Magnetization steps of spins 3/2 on a triakis tetrahedron

All 8 sites have spin s = 3/2. H = Σ J Sᵢ·Sⱼ over 18 bonds:
J = 1 on the path 1–2–…–8, 1–4, 1–7, 2–4, 2–6, 2–7, 2–8, 3–6, 4–6, 4–7, 5–7, 6–8
Bound the lowest energy E(S) of each total spin. With M the total Sᶻ, which M are provably the ground state's in H − hM?

Bounds on E(S) are rounded outwards (lower ones down, upper ones up), and the largest ε is rounded up. Gaps, steps and percentages come from the printed numbers.

The polarized state has E(12) = 18×2.25 = 40.5. A magnon Σ uᵢS⁻ᵢ lowers this by ε if εuᵢ = Σⱼ J sⱼ(uᵢ − uⱼ). Here Σⱼ J sⱼ is 4.5 on {1,3,5,8} and 9 on {2,4,6,7}, which leads to ε(ε − 9)(ε² − 15ε + 45)³ = 0. The largest ε is the top root of ε² − 15ε + 45, just under 10.8542 (3-fold). With each spin split into 2s spins 1/2, magnons are bosons whose hard cores and SᶻSᶻ repulsion (J > 0) only raise the energy, so E(12 − k) ≥ 40.5 − 10.8542k, and ε is the saturation field.

For S = 3, split H − 1.5M into solvable pieces and their symmetry images, whose minima add up to a lower bound. S(A) sums the spins on the sites A, and a ⊗ b → c gives the sizes of two spins and of their sum. M′ is a piece's own M:
  0.25 S(1,2,4,7)² is least at spin 0: 0.25×0 = 0; likewise S(2,3,4,6)², S(2,6,7,8)² and S(4,5,6,7)²
  0.25 S(1,3)·S(2,4) − 0.5M′ is least at 3 ⊗ 3 → 1: 0.25×(−11) − 0.5×1 = −3.25 [6 images]
Bonds in several pieces get their full J: 0.5 + 2×0.25 = 1 on 1–2; 2×0.5 = 1 on 2–4 (and bonds equivalent by symmetry). The pieces' fields total 3×0.5 = 1.5 on every site. Subtract the squares' s(s+1) terms, 15. The sum is −6×3.25 − 15 = −34.5, so at M = S, E(S) ≥ −34.5 + 1.5S.

A moment bound minimizes ⟨H⟩ requiring only ⟨O†O⟩ ≥ 0 for spin polynomials O of a given degree (at degree 3, scalars and vectors on connected sites), and that S² acts as S(S+1) in the moments used. From degree 2 it also uses two facts about a sector's lowest state: ⟨[H, Sᵢ·Sⱼ×Sₖ]⟩ = 0, and ⟨[O, [H, O]]⟩ ≥ 0 for O = Σ c Sᵢ·Sⱼ. At S = 3 the sizes are 4 (<0.1 s), 36 (<0.1 s) and 211 (0.2 s) moments. Certified bounds on E(S), with the pieces retuned for each S:
S | multiplets | magnons ≥ | pieces ≥ | degree 1 ≥ | degree 2 ≥ | degree 3 ≥ | trial ≤
11 | 7 | 29.645 | 28.500 | 19.673 | 29.596 | 29.645 | 29.646
10 | 28 | 18.791 | 17.214 | 10.308 | 19.716 | 19.787 | 19.789
9 | 84 | 7.937 | 6.642 | 1.988 | 10.864 | 10.947 | 10.993
8 | 202 | −2.917 | −2.132 | −5.282 | 3.040 | 3.161 | 3.198
7 | 406 | −13.771 | −9.869 | −11.495 | −3.750 | −3.581 | −3.501
6 | 700 | −24.626 | −16.875 | −16.643 | −9.499 | −9.270 | −9.187
5 | 1044 | −35.480 | −22.500 | −20.713 | −14.177 | −13.893 | −13.751
4 | 1351 | −46.334 | −26.900 | −23.690 | −17.694 | −17.423 | −17.295
3 | 1505 | −57.188 | −30.000 | −25.548 | −20.114 | −19.850 | −19.653
2 | 1400 | −68.042 | −31.500 | −26.247 | −21.430 | −21.169 | −21.005
1 | 1000 | −78.897 | −31.500 | −25.687 | −21.613 | −21.369 | −21.142
0 | 364 | −89.751 | −31.500 | −22.501 | −20.591 | −20.421 | −20.376
At S = 0 the degree 3 minimization didn't converge, so that bound holds but may be needlessly low.

Relative to the spectrum's width, about 40.5 + 21.142 = 61.642, the worst gaps to the trial energies are 113% for magnons (at S = 0), 18% for pieces (at S = 0), 16% for degree 1 (at S = 11), 0.76% for degree 2 (at S = 1) and 0.37% for degree 3 (at S = 1).

M = S is lowest wherever its trial energy − hS is below the lower bound − hS′ of every other spin S′. That proves these steps below saturation:
  M = 2 between h = −21.005 + 21.369 = 0.364 and −19.85 + 21.005 = 1.155
  M = 3 between h = −19.653 + 21.169 = 1.516 and −17.423 + 19.653 = 2.23
  M = 4 between h = −17.295 + 19.85 = 2.555 and −13.893 + 17.295 = 3.402
  M = 5 between h = −13.751 + 17.423 = 3.672 and −9.27 + 13.751 = 4.481
  M = 6 between h = −9.187 + 13.893 = 4.706 and −3.581 + 9.187 = 5.606
  M = 7 between h = −3.501 + 9.27 = 5.769 and 3.161 + 3.501 = 6.662
  M = 8 between h = 3.198 + 3.581 = 6.779 and 10.947 − 3.198 = 7.749
  M = 9 between h = 10.993 − 3.161 = 7.832 and 19.787 − 10.993 = 8.794
  M = 10 between h = 19.789 − 10.947 = 8.842 and 29.645 − 19.789 = 9.856
  M = 11 between h = 29.646 − 19.787 = 9.859 and 40.5 − 29.646 = 10.854
The widest of these, at 5/6 of the full M, spans 9.3% of the saturation field. With the upper and lower bounds swapped, the same test shows that S = 0 is never lowest at any h ≥ 0. The table leaves M = 1 undecided.